One electron on the bare nuclei of H₄O₂Si (SMILES O[SiH2]O)

The 7 nuclei of H₄O₂Si are fixed by this idealized Z-matrix, in bohr and degrees:
O1
Si2 O1 3.1
O3 Si2 3.1 O1 108
H4 O1 1.85 Si2 115 O3 −70
H5 Si2 2.8 O1 109 H4 50
H6 Si2 2.8 O1 110 H4 175
H7 O3 1.85 Si2 115 O1 −70
One nonrelativistic electron in ℝ³ has H = −½Δ − Σ Zᵢ/rᵢ in atomic units. We enclose the deepest levels of this ion, H₄O₂Si³³⁺.

Bounds are rounded outwards (lower ones down, upper ones up). Percentages come from the printed numbers.

Near a nucleus Z, the other 6 attract by Φ + U₁ + U₂ + …, where the multipole Uₗ has the angular mean square (Mₗrˡ)²/(2l+1), so M₁ is the field. Its 1s level should be near e = −Z²/2 − Φ. Distances are shown rounded, but all sums use them unrounded.
O1: Φ = 14/3.1 + 8/5.02 + 1/1.85 + 1/4.81 + 1/4.84 + 1/5.62 ≈ 7.244, so e ≈ −39.244. The fields, 1.5 from Si2, 0.32 from O3, 0.29 from H4, 0.043 from H5 and 2 more, combine to M₁ = 1.72; M₂ = 0.495 and M₃ = 0.207.
Si2: Φ = 2×8/3.1 + 2×1/4.23 + 2×1/2.8 ≈ 6.349, so e ≈ −104.349. The fields, 0.83 from O1, 0.83 from O3, 0.13 from H5, 0.13 from H6 and 2 more, combine to M₁ = 0.911; M₂ = 0.257 and M₃ = 0.164.
O3: Φ = 8/5.02 + 14/3.1 + 1/5.62 + 1/4.85 + 1/4.71 + 1/1.85 ≈ 7.248, so e ≈ −39.248. The fields, 1.5 from Si2, 0.32 from O1, 0.29 from H7, 0.045 from H6 and 2 more, combine to M₁ = 1.72; M₂ = 0.495 and M₃ = 0.207.

Cutting space into disjoint balls and their exterior, with Neumann conditions, lowers every level. For a nucleus alone in a ball of radius d, the slopes of hydrogen's regular s and p solutions at Zd give floors, in units of Z²: Si (d = 0.9) has its first two levels above −0.501×196 and −0.129×196; O (d = 1) has its first two levels above −0.501×64 and −0.159×64; H (d = 0.5) has no level under −3.056. In Si2's ball the others attract by at most Σ Z/(distance − 0.9) ≈ 2×8/2.2 + 2×1/3.33 + 2×1/1.9, which rounds up to 9.0. The exterior's potential is harmonic, so it is lowest on some ball's surface. For each ball, here are that attraction, the floors under its first two levels, and the floor under the potential on its surface.
ball | others | first | second | surface
O1, O3 | 10.6 | −42.7 | −20.8 | −18.6
Si2 | 9.0 | −107.2 | −34.3 | −24.6
H4 (the worst H) | 11.8 | −14.9 | – | −13.8
So at most 3 levels lie under ρ = −34.3, set by Si2's second level, and the ground energy is at least −107.2, against −578 for the united atom.

With that count, Temple's lower bound lies about σ²/(−34.3 − e) under the energy of a trial function with variance σ². A plain 1s has σ² ≈ M₁²/Z² + 9M₂²/2Z⁴ + 45M₃²/Z⁶. The factor 1 + Σ Uₗ(1/(lZ²) + r/((l+1)Z)), over l ≤ L, cancels those multipoles and gains about 9M₁²/4Z⁴ + 15M₂²/2Z⁶ + 525M₃²/8Z⁸.
O1: σ² ≈ 1.72²/64 + 0.495²/910 + 0.207²/5825 ≈ 0.047, and with every remainder bounded it is at most 0.047, costing 0.047/4.94 = 0.0095. Polarizing gains 0.0016 + 7.0×10⁻⁶ + 1.7×10⁻⁷, and leaves σ² ≤ 0.00039, 3.2×10⁻⁵, 2.2×10⁻⁵ for L = 1, 2, 3.
Si2: σ² ≈ 0.911²/196 + 0.257²/8537 + 0.164²/167323 ≈ 0.0042, and with every remainder bounded it is at most 0.0043, costing 0.0043/70.0 = 6.1×10⁻⁵. Polarizing gains 4.9×10⁻⁵ + 6.6×10⁻⁸ + 1.2×10⁻⁹, and leaves σ² ≤ 8.0×10⁻⁶, 1.9×10⁻⁷, 1.9×10⁻⁸ for L = 1, 2, 3.
O3: σ² ≈ 1.72²/64 + 0.495²/910 + 0.207²/5825 ≈ 0.047, and with every remainder bounded it is at most 0.047, costing 0.047/4.95 = 0.0095. Polarizing gains 0.0016 + 7.0×10⁻⁶ + 1.7×10⁻⁷, and leaves σ² ≤ 0.00039, 3.2×10⁻⁵, 2.2×10⁻⁵ for L = 1, 2, 3.

Lehmann's method treats the 3 functions together: if (H−λ)(H−ρ) is negative on the span of m of them, m levels lie between λ and ρ. Terms between sites are bounded by Cauchy–Schwarz. This and Ritz's upper bounds take 0.2 s of interval arithmetic. The table has each level's enclosure without polarization, its widths before rounding as L grows, and the best enclosure.
level | near | L=0 | widths at L=1, 2, 3 | best | width/Φ
1 | Si2 | [−104.348622, −104.348560] | 1×10⁻⁷, 3×10⁻⁹, 2×10⁻¹⁰ | [−104.348609438, −104.348609437] | 2×10⁻⁸%
2 | O3 | [−39.2578, −39.2482] | 8×10⁻⁵, 6×10⁻⁶, 4×10⁻⁶ | [−39.249907, −39.249902] | 7×10⁻⁵%
3 | O1 | [−39.2540, −39.2444] | 8×10⁻⁵, 6×10⁻⁶, 4×10⁻⁶ | [−39.246122, −39.246117] | 7×10⁻⁵%

Only the rounding of the Z-matrix makes Φ differ within {O1, O3}, which symmetry would make equivalent. To more digits O3's e is in [−39.2482583, −39.2482582], so level 2 lies between 0.00164 and 0.00165 below it. The balls' −107.2 was 2.7% too low.